Four strictly correlated electrons in a dot of 14 squares

In the continuous plane, the density ρ is constant on unit squares, listed with their lowest corners: A (3,0) 0.25, B (0,1) 0.05, C (1,1) 0.1, D (2,1) 0.15, E (3,1) 0.3, F (1,2) 0.1, G (2,2) 0.2, H (3,2) 0.3, J (4,2) 0.55, K (5,2) 0.85, L (1,3) 0.15, M (2,3) 0.25, P (4,3) 0.6, Q (1,4) 0.15. Pairs at distance d repel with w = 1/√(d² + 1). V is the least mean repulsion of any plan, a joint distribution of the 4 positions with density ρ.

Bounds on V are rounded outwards (lower ones down, upper ones up), and the constant κ is rounded up. Gaps come from the printed numbers.

With ∫rρ = (15.1, 10.2) and ∫r²ρ ≈ 94.17, the mean d² of a pair is at most (2/3)(94.17 − 332.05/4) ≈ 7.44, which would need a fixed centre of mass. As w is falling and convex in d², V ≥ 2.065.

A plan on cell centres becomes a continuous one, with the same distances, when all particles slide together across their cells. This one gives V ≤ 2.515:
probability | cells | d² | repulsion, rounded
0.15 | AGJP | 5, 5, 10, 4, 5, 1 | 0.4082 + 0.4082 + 0.3015 + 0.4472 + 0.4082 + 0.7071 = 2.6804
0.1 | AJKM | 5, 8, 10, 1, 5, 10 | 0.4082 + 0.3333 + 0.3015 + 0.7071 + 0.4082 + 0.3015 = 2.4598
0.05 | BHKP | 10, 26, 20, 4, 2, 2 | 0.3015 + 0.1925 + 0.2182 + 0.4472 + 0.5774 + 0.5774 = 2.3142
0.1 | CHKP | 5, 17, 13, 4, 2, 2 | 0.4082 + 0.2357 + 0.2673 + 0.4472 + 0.5774 + 0.5774 = 2.5132
0.15 | DJKM | 5, 10, 4, 1, 5, 10 | 0.4082 + 0.3015 + 0.4472 + 0.7071 + 0.4082 + 0.3015 = 2.5737
0.1 | EFKP | 5, 5, 5, 16, 10, 2 | 0.4082 + 0.4082 + 0.4082 + 0.2425 + 0.3015 + 0.5774 = 2.3460
0.05 | EGKP | 2, 5, 5, 9, 5, 2 | 0.5774 + 0.4082 + 0.4082 + 0.3162 + 0.4082 + 0.5774 = 2.6956
0.15 | EKLP | 5, 8, 5, 17, 2, 9 | 0.4082 + 0.3333 + 0.4082 + 0.2357 + 0.5774 + 0.3162 = 2.2790
0.15 | HJKQ | 1, 4, 8, 1, 13, 20 | 0.7071 + 0.4472 + 0.3333 + 0.7071 + 0.2673 + 0.2182 = 2.6802

For a lower bound, take any plan and round each coordinate up or down at random, independently and without bias, to a mesh of spacing h. That adds a variance of h²/6 on average, so if w″ ≤ κ the repulsion rises by at most κh²/6 for each pair and axis, or 2κh² in all. Here w″ peaks at d² = 1.5, and κ = 0.203 suffices. Whatever the plan, each cell's weight goes equally to its corners, giving node occupations m. So for any potential u on the nodes, the rounded plan costs at least the mesh bound, Σmu + min(repulsion − Σu), minimized over all their configurations. For h = 1, with an optimal u rounded:
y = 0, x = 3, 4: m = 0.0625, 0.0625; u = 0.258, 0.284
y = 1, x = 0, 1, 2, 3, 4: m = 0.0125, 0.0375, 0.0625, 0.175, 0.1375; u = 0, 0.139, 0.33, 0.513, 0.561
y = 2, x = 0, 1, 2, 3, 4, 5, 6: m = 0.0125, 0.0625, 0.1375, 0.2375, 0.2875, 0.35, 0.2125; u = 0.032, 0.209, 0.452, 0.757, 0.93, 0.847, 0.538
y = 3, x = 1, 2, 3, 4, 5, 6: m = 0.0625, 0.175, 0.1875, 0.3625, 0.5, 0.2125; u = 0.212, 0.456, 0.74, 0.998, 0.948, 0.567
y = 4, x = 1, 2, 3, 4, 5: m = 0.075, 0.1375, 0.0625, 0.15, 0.15; u = 0.125, 0.317, 0.494, 0.662, 0.616
y = 5, x = 1, 2: m = 0.0375, 0.0375; u = 0.022, 0.139
Rounded down, Σmu is 2.6298 and the minimum is −0.3317, with particles at (1, 2), (4, 2), (6, 2) and (4, 4).

Finer meshes, with upper bounds from sliding plans across cells of side h (the best of which stands for V in gap/V), give
h | nodes | mesh bound | 2κh², rounded up | V ≥ | V ≤ | gap/V | time
1 | 27 | 2.298 | 0.406 | 1.892 | 2.515 | 26% | 0.04 s
1/2 | 81 | 2.362 | 0.102 | 2.260 | 2.420 | 6.6% | 1 s

Averages over the finest plan (uncertified):
one electron in | the others' centre | nearest neighbour
A, around (3.5, 0.5) | (3.9, 3.0) | 2.3
B, around (0.5, 1.5) | (4.4, 2.7) | 2.9
C, around (1.5, 1.5) | (4.5, 2.7) | 2.4
D, around (2.5, 1.5) | (4.3, 2.9) | 2.1
E, around (3.5, 1.5) | (3.9, 3.0) | 1.9
F, around (1.5, 2.5) | (4.5, 2.6) | 2.4
G, around (2.5, 2.5) | (4.3, 2.6) | 2.0
H, around (3.5, 2.5) | (3.7, 2.5) | 1.6
J, around (4.5, 2.5) | (3.6, 2.5) | 1.3
K, around (5.5, 2.5) | (3.2, 2.5) | 1.4
L, around (1.5, 3.5) | (4.4, 2.4) | 2.5
M, around (2.5, 3.5) | (4.3, 2.1) | 2.1
P, around (4.5, 3.5) | (3.5, 2.3) | 1.4
Q, around (1.5, 4.5) | (4.2, 2.3) | 2.9